Saturation field of competing exchange on a six-coordinated trigonal net, J = (−3, 1)

Spins 1/2 sit on an infinite six-coordinated trigonal net. Its 3D cell has three sites (A1 to A3), and A2(0,−1,0) is A2 shifted by (0,−1,0) cells. Each cell's nine bonds form two symmetry classes:
class 1, J₁ = −3: A1–A2(0,−1,0), A1–A2(1,1,0), A1–A3(1,0,−1), A1–A3(0,1,−1), A2–A3(−1,0,0), A2–A3(1,1,0) (making separate nets)
class 2, J₂ = 1: A1–A2, A1–A3(0,0,−1), A2–A3 (making chains)
H = Σ J Sᵢ·Sⱼ − h Σ Sᶻᵢ counts each bond once, with ħ = 1. Bound h*, the least h at which the fully polarized state is a ground state.

Bounds are rounded outwards (lower ones down, upper ones up), and a tiny safety margin can shift even round values. Gaps come from the printed bounds.

Let p₁, p₂ average the singlet projector Π = 1/4 − S·S by class, and n average ν = 1/2 − Sᶻ. A cell's energy exceeds the polarized state's by 18p₁ − 3p₂ + 3hn. Since 0 ≤ Πᵢⱼ ≤ νᵢ + νⱼ, and the antiferromagnetic couplings sum to 2 at A1, h* ≤ 2.

A magnon is one flipped spin in a Bloch wave.

This optimized state lies below the polarized one for h under its entry, by interval arithmetic.
state | h* ≥
one magnon, with Bloch phases (120°, 120°, 23°) per cell | 1.557
A search for compact bound states of two, three or four magnons found none that beats one magnon.

Spread the coefficients of 18p₁ − 3p₂ + 3hn over a cluster to make an operator W, perhaps with added terms whose weights cancel over equivalent places. If W ≥ 0, then summing its symmetry copies shows that no state lies below the polarized one, so h* ≤ h. Here are two of 24 clusters tried with tuned weights, each the best trade-off of bound and simplicity in its size range:
I, a square: A1, A2, A1(0,1,0), A3(0,1,−1)
II, a square with two of its 16 neighbours and one further site: A1, A2, A1(0,1,0), A3(0,1,−1), A2(1,1,0), A3(1,1,−1), A1(1,1,0)
The table has the best h at which a search by Newton's method certified each, to 0.001, with the number of free weights in brackets.
cluster | sites | equal weights | tuned weights | added pair terms | added three-site terms | gap relative to 1.557 | seconds
I | 4 | 2.001 | 2.001 (1) | none free | none free | 29% | 0.5
II | 7 | 2.192 | 1.558 (5) | 1.558 (11) | 1.558 (19) | 0.064% | 1

At h = 1.56, number the sites of II from 1 to 7 and share out these weights evenly:
Π, class 1, total 18: 6 over 1–4, 2–3; 12 over 1–5, 3–6
Π, class 2, total −3: −1 over 1–2, 3–4; −2 over 5–7, 6–7
ν, total 4.68: 0.73 over 1, 3; 0.78 over 2, 4; 1.56 over 5, 6; 1.61 over 7
With 1 to 6 flipped spins, W's lowest levels are 0.00083, 0.10, 0.31, 0.70, 1.2, 1.9, and no other sector of flipped spins goes below the least of them. Interval Cholesky factorization proves W ≥ 0.00082 outside the polarized state, where it vanishes, so h* ≤ 1.56. The table's 1.558 comes from a separate certificate at that h, with the weights tuned to seven decimals.

The best upper bound is the table's entry for II with tuned weights, whose certificate isn't printed. So 1.557 ≤ h* ≤ 1.558. The two sides are only 0.001 apart.